Frustrating spins 1/2 on a polyhedron of 8 triangles, 4 quadrilaterals and 1 octagon

All 13 sites have spin s = 1/2. H = Σ J Sᵢ·Sⱼ over 24 bonds:
J = 1 on the path 7–8–…–11, 1–8, 1–13, 2–13, 3–4, 3–13, 4–5, 4–12, 5–10, 6–10, 7–10, 9–13, 10–12, 11–13, 12–13
J = x on 1–2, 2–3, 5–6, 6–7, 9–11, 11–12
As x rises from 0, bound the first point x* at which the ground state's total spin changes.

Bounds are rounded outwards (lower ones down, upper ones up), and the intercepts and slopes of the states' lines are rounded up. Percentages come from the printed bounds.

Write H = A + xB. For x ≤ 0, Lieb–Mattis applies to the sublattices {1,2,3,5,6,7,9,11,12} and {4,8,10,13}, of spins 9×1/2 = 9/2 and 4×1/2 = 2, so S = 5/2. Let E be the lowest energy with S = 5/2, and F that of the other 6 sectors. Certified diagonalization (0.2 s) gives, at x = 0:
S | multiplets | energy ≥ | slope ⟨B⟩ ≤
1/2 | 429 | −5.354 | −0.304
3/2 | 572 | −5.884 | 0.705
5/2 | 429 | −6.272 | 1.348
7/2 | 208 | −4.603 | 1.408
9/2 | 65 | −2.667 | 1.490
11/2 | 12 | 0.597 | 1.494
The one sector left out has energy ≥ 4.499.

Split B into solvable pieces, with S(…) summing spins:
  S₂·S(1,3) ≥ −(1/2)×(1 + 1) = −1; likewise S₆·S(5,7)
  S₁₁·S(9,12) ≥ −(1/2)×(1 + 1) = −1
So B ≥ −2×1 − 1 = −3. By Weyl, F ≥ −5.884 − 3x while E's state at x = 0 gives E ≤ −6.271 + 1.348x, so x* ≥ 0.387/4.348 ≥ 0.0890.

E and F are concave, so they lie above their chords and below their states' lines ⟨A⟩ + x⟨B⟩. The spin holds while one of E's lines is under F's chords, and has changed once one of F's lines is under E's chords. A coarse scan first finds the spin changed at x = 0.5, so start there.
x = 0.5: E ≥ −5.62 with line −6.242 + 1.247x, and F ≥ −5.869 (S = 1/2) with line −5.188 − 1.361x.
  −6.242 + 1.247x minus F's chord is −0.358 at 0 and 0.2505 at 0.5, so x* ≥ 0.5×0.358/0.6085 ≥ 0.29.
  −5.188 − 1.361x minus E's chord is 1.084 at 0 and −0.2485 at 0.5, so x* ≤ 0.5×1.084/1.3325 ≤ 0.41.
x = 0.35: E ≥ −5.81 with line −6.26 + 1.288x, and F ≥ −5.754 (S = 3/2) with line −5.69 − 0.179x.
  [0, 0.35] is safe: at worst, at 0.35, −5.809 < −5.754.
  −6.26 + 1.288x minus F's chord is −0.0552 at 0.35 and 0.253 at 0.5, so x* ≥ 0.35 + 0.15×0.0552/0.3082 ≥ 0.376.
  −5.69 − 0.179x minus E's chord is 0.05735 at 0.35 and −0.1595 at 0.5, so x* ≤ 0.35 + 0.15×0.05735/0.21685 ≤ 0.390.
x = 0.395: E ≥ −5.7517 with line −6.2558 + 1.2767x, and F ≥ −5.762 (S = 3/2) with line −5.6822 − 0.2017x.
  −6.2558 + 1.2767x minus F's chord is −0.054955 at 0.35 and 0.0104965 at 0.395, so x* ≥ 0.35 + 0.045×0.054955/0.0654515 ≥ 0.3877.
  −5.6822 − 0.2017x minus E's chord is 0.057205 at 0.35 and −0.0101715 at 0.395, so x* ≤ 0.35 + 0.045×0.057205/0.0673765 ≤ 0.3883.

So 0.3877 ≤ x* ≤ 0.3883. The width is 0.15% of the lower end, and Weyl's bound reached 23% of that end. To first order in x, S = 1/2 would cross at (−5.354 + 6.272)/(1.348 + 0.304) ≈ 0.556. Classical spins start to cant near 0.355. Further diagonalization finds a ground state with S = 3/2 at x = 0.389; S = 1/2 at x = 0.5, 1, 1.5, 2, 3, 5 and 10.